Three proposed lower bounds for three attracting masses, 1, 1 and 7

In the 3D continuum (ħ = 1), three particles with masses 1, 1 and 7 have
H = p₁²/2 + p₂²/2 + p₃²/14 − 1/r₁₂ − 2/r₁₃ − 5/r₂₃.
E is the bottom of the spectrum at zero total momentum, with no exchange symmetry imposed.
Test these claims.
(a) Pair 23 has at least −175/16, and particle 1, with reduced mass 8/9, is bound best when the pair is one point, so E ≥ −175/16 − (8/9)·3²/2.
(b) The local energy of exp(−r₁₂/2 − 7r₁₃/4 − 35r₂₃/8) is −207/16 − (7/8)·cos θ₁ − (35/16)·cos θ₂ − (35/32)·cos θ₃, with θᵢ the angle at i. A triangle's cosines sum to at most 3/2, at 60°, so E ≥ −207/16 − (7/8 + 35/16 + 35/32)/2.
(c) The local energy of exp(−r₁₂/4 − 7r₁₃/8 − 35r₂₃/16) is at least its value for a large triangle, where the 1/r terms vanish and no cosine exceeds 1: E ≥ (−1/4 − 7/4 − 175/16 − 7/8 − 35/16 − 35/32)/4.

Final and intermediate bounds are rounded outwards (lower ones down, upper ones up) unless marked otherwise, with their coefficients rounded in the safe direction. Gaps come from the printed bounds.

1. A trial state. Any state's mean energy bounds E from above. Put r₁₂ = x + y, r₁₃ = x + z, r₂₃ = y + z, with volume r₁₂r₁₃r₂₃ dx dy dz. For the weight exp(−αx − βy − γz), let Π = αβγ. In units of 1/Π³, the overlap (the integral of 1) is 2(α + β + γ)(αβ + αγ + βγ) − 4Π, and the integral of 1/r₁₂ is 2α²β² + (α + β + γ)Π. By parts, ψ = e^(−F) has ⟨p²⟩ = ⟨∇²F⟩/2. Take ψ = exp(−r₁₂/2 − 3r₁₃/2 − 7r₂₃/2).
ψ² has (α, β, γ) = (4, 8, 10), Π = 320 and overlap 2·22·152 − 4·320 = 5408. 1/r₁₂ gives 2·32² + 7040 = 9088, 1/r₁₃ gives 2·40² + 7040 = 10240 and 1/r₂₃ gives 2·80² + 7040 = 19840.
Then p₁² gives (1/2)·9088 + (3/2)·10240 = 19904, p₂² gives (1/2)·9088 + (7/2)·19840 = 73984 and p₃² gives (3/2)·10240 + (7/2)·19840 = 84800. The kinetic energy is (1/2)·19904 + (1/2)·73984 + (1/14)·84800 = 371008/7 and the net attraction is 9088 + 2·10240 + 5·19840 = 128768.
Multiplying the exponents by λ gives ⟨H⟩ ≤ 9.8006λ² − 23.810λ. At λ ≈ 1.215, E ≤ −23.810²/(4·9.8006) ≤ −14.46.

2. A bound that holds. Each of these momenta is conjugate to its pair's separation, and is squared using p₁ + p₂ + p₃ = 0:
k₁₂ = 0.8p₁ − p₂/5, k₁₂² = 0.8p₁² + p₂²/5 − 0.16p₃²
k₁₃ = p₁, k₁₃² = p₁²
k₂₃ = 0.81p₂ − 0.19p₃, k₂₃² = −0.1539p₁² + 0.81p₂² + 0.19p₃²
The kinetic energy is at least 0.223k₁₂² + 0.408k₁₃² + 0.562k₂₃², term by term:
p₁²: 0.8·0.223 + 0.408 − 0.1539·0.562 ≤ 1/2
p₂²: 0.2·0.223 + 0.81·0.562 ≤ 1/2
p₃²: −0.16·0.223 + 0.19·0.562 ≤ 1/14
As ak² − g/r ≥ −g²/(4a), E ≥ −(1/0.223 + 4/0.408 + 25/0.562)/4 ≥ −14.70.

3. The claims.
(a) comes to −14.94 (rounded down), and is sound. In Jacobi coordinates the kinetic energy has no cross term, and at fixed r₂₃ the outer part can be shared as 1 : 2 between two atoms.
(b) comes to −15.01 (rounded up). That's true, as E ≥ −14.70, but the argument fails. With unequal weights the equilateral triangle isn't the worst: the cosine terms reach ((35/16)·(35/32)/(7/8) + (35/16)·(7/8)/(35/32) + (35/32)·(7/8)/(35/16))/2 ≈ 2.461, not 2.078.
(c) comes to −4.28 (rounded down), and is false: the trial state lies at least 10.18 below it. Those exponents are half the cusp values, so −1/(2r₁₂) − 1/r₁₃ − 5/(2r₂₃) is left over and the local energy has no lower bound.

Result: −14.70 ≤ E ≤ −14.46. Relative to the trial state's total binding, 14.46, the gaps are 1.7% (shared kinetic energy) and 3.3% (claim (a)).